Weighted clusters for the spin-1/2 XXZ model on a bond-depleted checkerboard lattice, J = (1, 0.6, 1), Δ = 2

Spins 1/2 sit on an infinite checkerboard lattice with 1/3 of its bonds removed. Its 2D cell has two sites (A, B), and B(0,1) is B shifted by (0,1) cells. Each cell's four bonds form three symmetry classes:
class 1, J₁ = 1: A–B, A–B(0,1) (making chains)
class 2, J₂ = 0.6: A–A(0,1) (making chains)
class 3, J₃ = 1: B–B(1,0) (making chains)
H = Σ J (SˣᵢSˣⱼ + SʸᵢSʸⱼ + Δ SᶻᵢSᶻⱼ) counts each bond once, with Δ = 2 and ħ = 1. Bound the ground-state energy per site, e.

Bounds are rounded outwards (lower ones down, upper ones up). Unless stated otherwise, gaps and percentages come from the printed numbers.

Let t₁, t₂, t₃ be the means of ⟨SˣSˣ + SʸSʸ⟩ over each class and z₁, z₂, z₃ those of ⟨SᶻSᶻ⟩ over each class. Then e = t₁ + 0.3 t₂ + 0.5 t₃ + 2z₁ + 0.6 z₂ + z₃. One bond splits by its total Sᶻ, with levels −1, 0, 0.5 in classes 1 and 3; −0.6, 0, 0.3 in class 2. Term by term, e ≥ −(3/2) × 1 − (1/2) × 0.6 = −1.8000.

Any state bounds e from above. These repeat a unit along the given cell vectors, perhaps with commuting or disjoint gates on top, so that interval arithmetic can evaluate them on the infinite lattice.
optimized unit | repeated by | e ≤
four unentangled spins | (2,0) (0,1) | −0.6 + 10⁻⁶
four spins with 8 commuting gates exp(−iθSᶻSᶻ), one a bond, in local axes | (2,0) (0,1) | −0.6922
one 16-site cluster | (2,2) (2,−2) | −0.6796
one 16-site cluster joined by four 4-site gates | (2,2) (2,−2) | −0.6977

For Anderson's cluster bound, spread one cell's total couplings, 2 for t₁, 0.6 for t₂, 1 for t₃, 4 for z₁, 1.2 for z₂ and 2 for z₃, over the matching terms in a cluster, to make an operator W. Averaged over its symmetry copies, ⟨W⟩ = 2e in the ground state, so e ≥ λ/2 for its lowest eigenvalue λ. The weights can be tuned, and other terms added with weights that cancel over equivalent places, since neither changes that average. These are six of 50 clusters tried with tuned weights, each the best trade-off of bound and simplicity in its size range, except V, picked as a weaker contrast:
I, B with its four neighbours and one further site: B, B(−1,0), B(1,0), B(2,0), A, A(0,−1)
II, B with its four neighbours and three further sites: B, B(−1,0), B(1,0), B(2,0), A, A(0,−1), A(1,0), A(1,−1)
III, B with its four neighbours and five further sites: B, B(−1,0), B(1,0), B(2,0), A, A(0,−1), A(1,0), A(1,−1), B(0,1), B(0,−1)
IV, B with its four neighbours and seven further sites: B, B(−1,0), B(1,0), B(2,0), A, A(0,−1), A(1,0), A(1,−1), A(−1,0), A(−1,−1), B(0,1), B(0,−1)
V, a class-2 bond with its five neighbours and five further sites: A, A(0,1), B(0,1), B(−1,1), B, B(0,2), A(0,−1), A(0,2), B(0,−1), B(0,3), A(0,−2), A(0,3)
VI, B with its four neighbours and nine further sites: B, B(−1,0), B(1,0), B(2,0), A, A(0,−1), A(1,0), A(1,−1), B(0,1), B(0,−1), A(0,1), A(0,−2), A(−1,0), A(−1,−1)

The table has certified lower bounds on e, with the number of free weights in brackets. The gap is from a row's best bound to the best trial state's energy, relative to that energy's magnitude, 0.6977.
cluster | sites | bonds by class | equal weights | tuned weights | added pair terms | added four-site terms | gap | seconds
I | 6 | 2+1+3 | −0.8055 | −0.7463 (4) | −0.7245 (6) | none free | 3.8% | 0.3
II | 8 | 4+2+3 | −0.7372 | −0.7211 (8) | −0.7183 (14) | −0.7178 (45) | 2.9% | 0.7
III | 10 | 6+2+3 | −0.9054 | −0.7117 (10) | −0.7067 (20) | not run | 1.3% | 1
IV | 12 | 8+3+3 | −0.8524 | −0.7064 (14) | −0.7039 (34) | not run | 0.89% | 8
V | 12 | 10+5+1 | −0.9845 | −0.7810 (12) | −0.7787 (32) | not run | 12% | 6
VI | 14 | 10+5+3 | −0.7662 | −0.7056 (18) | −0.7023 (50) | not run | 0.66% | 54
On VI, tuned weights close 88% of the gap from −0.7662 and added pair terms 4.8%. The 10 sites of III beat the 12 of V by 0.072.

Number the sites of III from 1 to 10. Each row's terms share its weight evenly.
for | terms | equal weight | mean in a ground state of that W | tuned weight
t₁ | 1–5, 1–6 | 2/3 | −0.079 | 1.06
t₁ | 3–7, 3–8 | 2/3 | 0.000 | 0.75
t₁ | 5–9, 6–10 | 2/3 | −0.445 | 0.19
t₂ | 5–6 | 0.3 | −0.069 | 0.37
t₂ | 7–8 | 0.3 | −0.500 | 0.23
t₃ | 1–2 | 1/3 | −0.374 | 0.32
t₃ | 1–3 | 1/3 | −0.119 | 0.38
t₃ | 3–4 | 1/3 | −0.425 | 0.3
z₁ | 1–5, 1–6 | 4/3 | −0.070 | 2.24
z₁ | 3–7, 3–8 | 4/3 | 0.000 | 1.77
z₁ | 5–9, 6–10 | 4/3 | −0.239 | −0.01
z₂ | 5–6 | 0.6 | −0.047 | 0.49
z₂ | 7–8 | 0.6 | −0.250 | 0.71
z₃ | 1–2 | 2/3 | −0.228 | 0.16
z₃ | 1–3 | 2/3 | −0.122 | 1.78
z₃ | 3–4 | 2/3 | −0.240 | 0.06
Equal weights let z₁ be −0.239 on 5–9 but 0.000 on the equivalent 3–7. Tuning gives these two terms the weights −0.0050 and 0.89, and both means become −0.204 in a mixture of the tuned W's lowest states. For total Sᶻ = 0, 1, 2, 3, 4, W's lowest levels are −1.4226, −1.4233, −1.3945, −1.3303, −0.4736, and no other sector goes below the least of them. With these rounded weights, interval Cholesky factorization proves W ≥ −1.4233, so e ≥ −0.7117.

That optimum still tells apart operators that the lattice makes equivalent. Added terms equalize the sets (a), (b) and (c) in turn, each the best of up to four tried, using three of the ten further free weights.
set | added terms | mean just before its turn | weight
(a) | Sᶻ₂Sᶻ₉, Sᶻ₂Sᶻ₁₀ | −0.200 | −0.261
(a) | Sᶻ₃Sᶻ₉, Sᶻ₃Sᶻ₁₀ | −0.165 | 0.261
(b) | SˣSˣ + SʸSʸ on 1–4 | 0.041 | −0.123
(b) | SˣSˣ + SʸSʸ on 2–3 | 0.057 | 0.123
(c) | Sᶻ₃Sᶻ₅, Sᶻ₃Sᶻ₆ | 0.178 | −0.447
(c) | Sᶻ₄Sᶻ₇, Sᶻ₄Sᶻ₈ | 0.184 | 0.447
The 16 earlier weights are now 0.843, 0.981, 0.176, 0.344, 0.256, 0.23, 0.517, 0.253, 2.205, 1.738, 0.057, 0.69, 0.51, 0.316, 1.068, 0.616. With this rounding, W ≥ −1.4151, so e ≥ −0.7076, a gain of 0.0041. With unrounded weights, the three steps bring 73%, 13% and 14% of the gain. The table's −0.7067 comes from a separate certificate, with all 20 free weights tuned to seven decimals.

The best lower bound is the table's entry for VI with added pair terms, whose certificate isn't printed. So −0.7023 ≤ e ≤ −0.6977, which is 0.0977 to 0.1023 below the unentangled state's −0.6. Diagonalizing 16 sites with periods (2,2) (2,−2) gives an uncertified −0.6995.
uncertified mean | optimum of cluster VI | best trial state | difference × coefficient in e
t₁ | −0.1632 | −0.1499 | 0.0133
t₂ | 0.0244 | 0.0228 | −0.0005
t₃ | −0.0845 | −0.0749 | 0.0048
z₁ | −0.2133 | −0.2197 | −0.0128
z₂ | 0.1893 | 0.2017 | 0.0074
z₃ | −0.1910 | −0.1987 | −0.0077
The last column adds up to 0.0045, which differs from cluster VI's gap of 0.0046 owing to rounding.

Retuning cluster IV, without added terms, at other values of Δ gives these bounds, beside some of its uncertified means:
Δ | e ≥ | z₁ | z₂ | z₃
0.5 | −0.4227 | −0.10 | 0.01 | −0.05
1 | −0.4929 | −0.13 | 0.05 | −0.09
1.5 | −0.5889 | −0.18 | 0.13 | −0.15
2.5 | −0.8359 | −0.22 | 0.21 | −0.21
3 | −0.9719 | −0.23 | 0.22 | −0.22
4 | −1.2542 | −0.24 | 0.23 | −0.23
Used as a trial state at another Δ, the original ground state has energy e + (z₁ + 0.3 z₂ + 0.5 z₃)(Δ − 2), which can't be below that row's bound. Since e ≤ −0.6977, Δ = 3 gives z₁ + 0.3 z₂ + 0.5 z₃ ≥ (−0.9719 + 0.6977)/1 ≥ −0.275 and Δ = 1.5 gives z₁ + 0.3 z₂ + 0.5 z₃ ≤ (−0.5889 + 0.6977)/(−0.5) ≤ −0.217.